A two-dimensional donor with Rashba coupling, in a Zeeman field

In effective atomic units, H = ½p² + 3(σ_xp_y − σ_yp_x) − 2σ_z − 1/r, with Pauli matrices σ. Enclose E, the second level with J_z = L_z + σ_z/2 = 1/2, in the 2D continuum.

Bounds, including intermediate ones, are rounded outwards (lower ones down, upper ones up), and each ε up to which W ≥ 0 is proved is rounded down. Gaps and percentages come from the printed numbers.

Without the attraction, H₀ has the lowest band ½p² − √((3p_y)² + (3p_x)² + 2²). At its minimum the spin makes an angle with the field whose cosine is 2/9, and the energy is E₀ = −3²/2 − 2²/18 = −85/18.

Giving 0.09p² to the attraction puts its second level in this sector, n = 3/2, at −(2/9)/0.18. Then the band of H₀ − 0.09p² starts at −3²/1.64 − 0.82·2²/18 ≥ −5.6701. Together, E ≥ −6.9047.

To prove E ≥ ε, show that H − ε has at most one negative eigenvalue. For a share t of the kinetic energy, write H − ε = [t(p² + λ²)/2 − 1/r] + W. The bracket is diagonal in the Sturmians, which are Coulomb functions with the common exponent λ and ⟨1/r⟩ = 1. Its entries are tλn − 1, with n = radial nodes + |m| + ½, so only the first few are negative. If W ≥ 0, then W ≥ WP(PWP)⁻¹PW for any projector P (Aronszajn), and with P on a few Sturmians that leaves a finite matrix.

Now P takes all Sturmians with n ≤ N. The upper bound is Rayleigh–Ritz's in the same shells, with its own λ, and both are checked in interval arithmetic.
N | functions | λ | t | lower | upper | gap/binding | seconds, given λ
3/2 | 3 | 2.7 | 0.18 | −6.4 | −2.2 | 8.7 | 0.009
5/2 | 5 | 3.5 | 0.11 | −5.93 | −3.7 | 4.6 | 0.009
9/2 | 9 | 3 | 0.087 | −5.56 | −4.74 | 1.7 | 0.009
13/2 | 13 | 3 | 0.07 | −5.37 | −5.03 | 0.71 | 0.009
19/2 | 19 | 3 | 0.058 | −5.256 | −5.165 | 0.19 | 0.009
27/2 | 27 | 3 | 0.053 | −5.2099 | −5.1976 | 0.026 | 0.009
39/2 | 39 | 3 | 0.053 | −5.20268 | −5.20226 | 8.7e-4 | 0.01
55/2 | 55 | 3 | 0.053 | −5.2024520 | −5.2024482 | 7.9e-6 | 0.01
79/2 | 79 | 3 | 0.053 | −5.2024500872 | −5.2024500847 | 5.2e-9 | 0.01
The binding energy obeys 0.4802278624 ≤ E₀ − E ≤ 0.4802278650, and relative gaps use its lower end. The earlier lower bound falls short of the best upper one by 354% (shared kinetic energy).

At N = 39/2 and λ = 3, a small t leaves more Sturmians with tλn < 1, and a large t makes W ≥ 0 fail sooner:
t | 1/(tλ) | W ≥ 0 is proved up to ε = | lower
0.005 | 66.7 | −4.7663 | none found
0.01 | 33.3 | −4.8105 | none found
0.03 | 11.1 | −4.9898 | −5.2039
0.053 | 6.29 | −5.2008 | −5.20268
0.1 | 3.33 | −5.6500 | −5.651

The best Ritz function's moments (uncertified) are ⟨1/r⟩ ≈ 0.899, ⟨r⟩ ≈ 1.56, ⟨σ_xp_y − σ_yp_x⟩ ≈ −2.83 and ⟨σ_z⟩ ≈ 0.253. The weights of abs(m) = 0 and 1 are 0.6265 and 0.3735.

Other levels, bounded the same way:
sector | level | lower | upper | level − E ≥ | ≤
J_z = −1/2 | 1 | −7.97286 | −7.97283 | −2.77041 | −2.77037
J_z = 3/2 | 1 | −6.04140 | −6.04139 | −0.83895 | −0.83893
J_z = −3/2 | 1 | −5.90629 | −5.90628 | −0.70384 | −0.70382
J_z = 1/2 | 1 | −8.79527 | −8.79525 | −3.59282 | −3.59279

Varying the Zeeman field:
Zeeman field | E₀ | binding at least | at most
0 | −4.5 | 0.44370 | 0.44371
1 | −41/9 | 0.45611 | 0.45612
2 | −85/18 | 0.48022 | 0.48023
4 | −97/18 | 0.57431 | 0.57434
8 | −145/18 | 0.78238 | 0.78240